43 particles with the logarithmic repulsion −ln r in a periodic 2D cell

43 identical classical particles lie in a periodic cell of area 43, which is a rhombus with cos γ = 1/4. They and their images interact by v(r) = −ln r, in a uniform neutralizing background. Enclose e₀, the least value of the energy per particle e.

Bounds, including those on the frustration, are rounded outwards (lower ones down, upper ones up). Gaps come from the printed bounds.

The edges are 6.664, 6.664, and the wave exp(2πik·x) with indices (n₁ n₂) has k² = q/83.269, where q = 2n₁² + 2n₂² − n₁n₂. Take Ewald's split v = s + w with s = ½E₁(πr²), and let a hat denote the Fourier transform. Then e = b + ½ Σ s(r) + ½ Σ m ŵ(k). The first sum is over a particle's partners and images, averaged over particles, and the second over k ≠ 0, with m = |Σ exp(2πik·x)|²/1849. The constant is b = [−ŝ(0) − w(0)]/2 = −0.6804864. Both sums are nonnegative, so e₀ ≥ −0.6805.

A Bravais lattice fits if its reciprocal basis has integer indices with determinant ±43. The best found are:
basis | q | first three r (partners) | ½ Σ s | ½ Σ m ŵ | e, at most
(2 7) (7 3) | 92, 95 | 1.051 (2), 1.068 (2), 1.107 (2) | 0.0090284 | 0.0111231 | −0.660334
(5 −3) (6 5) | 83, 92 | 0.998 (2), 1.051 (2), 1.21 (2) | 0.01006 | 0.01255 | −0.65787
(6 −1) (1 7) | 80, 93 | 0.98 (2), 1.057 (2), 1.24 (2) | 0.01054 | 0.01321 | −0.65673
(1 6) (7 −1) | 68, 107 | 0.904 (2), 1.134 (2), 1.287 (2) | 0.0137 | 0.0177 | −0.6490
None of 304 numerical descents beats the first.

Following Delsarte and Yudin, move a function g(x) = Σ g_k cos(2πk·x)/43 from the first sum to the second. Both stay nonnegative if g lies below s summed over images and g_k ≥ −ŵ(k), and the bound rises by [g₀ − g(0)]/2. Linear programs find g, and Taylor bounds on boxes prove the inequality. Gaps are relative to the 0.0202 between b and the upper bound. Unused waves have g_k = 0, so their ½ Σ m ŵ is dropped, which is listed for the best trial on the same scale. The relaxed (dual) optimum can give an unused wave an impossible m ≤ −0.002, and the first with k² < 5.5 is named.
q up to | waves | lower bound | gap | dropped | violated | seconds
27 | 42 | −0.6790 | 92% | 55% | m(4 1) = −0.64 | 0.2
53 | 90 | −0.6735 | 65% | 55% | m(5 −1) = −0.42 | 0.4
93 | 154 | −0.6711 | 53% | 33% | m(8 2) = −0.066 | 1.0
183 | 294 | −0.660661 | 1.6% | under 0.1% | m(9 −2) = −0.21 | 0.8 (second of two passes)
278 | 456 | −0.660424 | 0.45% | under 0.1% | m(8 −7) = −0.016 | 2.8
417 | 672 | −0.660416 | 0.41% | under 0.1% | m(13 −4) = −0.15 | 7.0
So −0.660416 ≤ e₀ ≤ −0.660334.

Some waves of the best certificate, with m averaged over those related by symmetry (uncertified; 0 means zero within the solvers' tolerance):
indices | number | q | k | ŵ | ŵ + g_k | m, relaxed | m, trial
(1 0) | 4 | 2 | 0.155 | 6.14 | 6.15 | 0 | 0
(1 1) | 2 | 3 | 0.190 | 3.94 | 3.95 | 0 | 0
(1 −1) | 2 | 5 | 0.245 | 2.19 | 2.19 | 0 | 0
(6 0) | 4 | 72 | 0.930 | 0.0122 | 0.00338 | 0 | 0
(5 5) | 2 | 75 | 0.949 | 0.0104 | 0.00251 | 0 | 0
(4 −4) | 2 | 80 | 0.980 | 0.00810 | 0.00088 | 0 | 0
(6 −1) | 4 | 80 | 0.980 | 0.00810 | 0.0011 | 0 | 0
(6 4) | 4 | 80 | 0.980 | 0.00810 | 0.0013 | 0 | 0
(5 −3) | 4 | 83 | 0.998 | 0.00697 | 0.00050 | 0 | 0
(6 −2) | 4 | 92 | 1.051 | 0.00448 | 0 | 0.23 | 0
(6 5) | 4 | 92 | 1.051 | 0.00448 | 0 | 0.16 | 0
(7 2) | 4 | 92 | 1.051 | 0.00448 | 0 | 0.099 | 0.50
(7 1) | 4 | 93 | 1.057 | 0.00427 | 0 | 0.066 | 0
(7 3) | 4 | 95 | 1.068 | 0.00387 | 0 | 0.27 | 0.50
(7 0) | 4 | 98 | 1.085 | 0.00335 | 0 | 0.27 | 0
(5 −4) | 4 | 102 | 1.107 | 0.00277 | 0 | 0.25 | 0.50
(7 4) | 4 | 102 | 1.107 | 0.00277 | 0 | 0.12 | 0
(7 −1) | 4 | 107 | 1.134 | 0.00219 | 0 | 0.0017 | 0
(6 −3) | 4 | 108 | 1.139 | 0.00209 | 4.3×10⁻⁵ | 0 | 0
(6 6) | 2 | 108 | 1.139 | 0.00209 | 0 | 0.076 | 0
(11 −3) | 4 | 293 | 1.876 | 7.15×10⁻⁷ | 1.2×10⁻⁵ | 0 | 0.50
Over all waves, and from unrounded values, the trial's ½ Σ (ŵ + g_k) m is 18% of the gap, with 15% from (11 −3), and its pairs' s − g is the rest.

The infinite triangular crystal has e = −0.660559. This cell provably frustrates it, by between 0.00014 and 0.00023 per particle.